Bound states of a waveguide link with two leads

· · · ↑ · ·
· A B C · ↑
· D · E F G
H I J K L ·
M N O · · ·

The lettered columns are 2, 1, 1, 2, 3 and 1 wide, and the rows, from the top, 2, 3, 1 and 2 high. Each arrow continues its row or column to infinity. With hard walls, bound the eigenvalues λₙ of −∇² below the continuum.

Bounds are rounded outwards (lower ones down, upper ones up). Gaps and binding energies come from the printed numbers.

The leads are 1 and 2 wide, so the continuum's edge is π²/4 = 2.467401. Cutting off the leads and separating these pieces, with Neumann conditions on all sides that aren't entirely wall, can only lower any level that lies below the edge:

piece | size | hard on | levels/π²
ABC | 4×2 | left, right | (1/4)² + 0 = 1/16; too high: (1/2)² + 0 = 1/4
D | 1×3 | left, right | too high: 1 + 0 = 1
EFG | 6×3 | left, right | (1/6)² + 0 = 1/36; (1/3)² + 0 = 1/9; (1/6)² + (1/3)² = 5/36; (1/3)² + (1/3)² = 2/9; too high: (1/2)² + 0 = 1/4
HIMN | 3×3 | left, bottom | (1/6)² + (1/6)² = 1/18; too high: (1/6)² + (1/2)² = 5/18
J | 1×1 | top | too high: 0 + (1/2)² = 1/4
KL | 5×1 | right, bottom | too high: (1/10)² + (1/2)² = 13/50
O | 1×2 | right, bottom | too high: (1/2)² + (1/4)² = 5/16

With six values below 1/4, at most six levels lie there. Hard walls around EFKL (5×4, with 41/400 and 89/400) and HIJMNO (4×3, with 25/144) prove at least three.

Cut each lead off. A hard wall at the cut raises the levels. A Robin wall with the coefficient κ = √(t − ε), where t is that lead's threshold, can only lower any level that lies below the energy ε. With ε at the edge, finite elements (Lehmann–Goerisch from below, Ritz from above) bracket the count:

lead kept, in widths | Robin levels ≥ | hard levels ≤ | count | time
0 | 0.8988, 1.647, 1.656, 1.880, 2.651 | 0.9013, 1.650, 1.741, 2.320, 2.834 | 4 | 0.4 s
1/2 | 0.8997, 1.648, 1.709, 2.001, 2.644 | 0.9000, 1.650, 1.720, 2.105, 2.709 | 4 | 0.4 s
3/2 | 0.8997, 1.648, 1.714, 2.041, 2.599 | 0.8999, 1.649, 1.716, 2.050, 2.667 | 4 | 0.4 s

Putting ε at each level gives the lower bounds below, and trial tails that decay at the rate κ give the upper ones. Binding is the edge minus the upper bound.

n | widest lead's κ | lower | upper | binding/edge | gap/binding
1 | 1.251 | 0.899803 | 0.899807 | 63.5% | 0.00026%
2 | 0.9045 | 1.64895 | 1.64898 | 33.2% | 0.0037%
3 | 0.8673 | 1.71492 | 1.71496 | 30.5% | 0.0053%
4 | 0.6496 | 2.04526 | 2.04530 | 17.1% | 0.0095%

So exactly four levels lie below the edge. The maps give the trial probabilities in percent (uncertified), with the sign of ψ, or ± where both signs matter.

n = 1, with under 1% in the leads:
 · <1 <1  1  ·  ·
 · <1  · 24 66  1
<1 <1 <1  2  6  ·
<1 <1 <1  ·  ·  ·

n = 2, with under 1% in the leads:
  ·  <1  <1  <1   ·   ·
  ·  <1   ·  <1  <1  <1
+10 +10  +3  <1  <1   ·
+37 +32  +8   ·   ·   ·

n = 3, with 1% in the leads:
  ·  <1  +2 +11   ·   ·
  ·  <1   · +35 ±41  −6
 <1  <1  <1  +2  ±2   ·
 <1  <1  <1   ·   ·   ·

n = 4, with 11% in the leads:
  ·  +1 +10 +49   ·   ·
  ·  <1   · ±12 ±12  +2
 <1  <1  <1  −2  ±1   ·
 <1  <1  <1   ·   ·   ·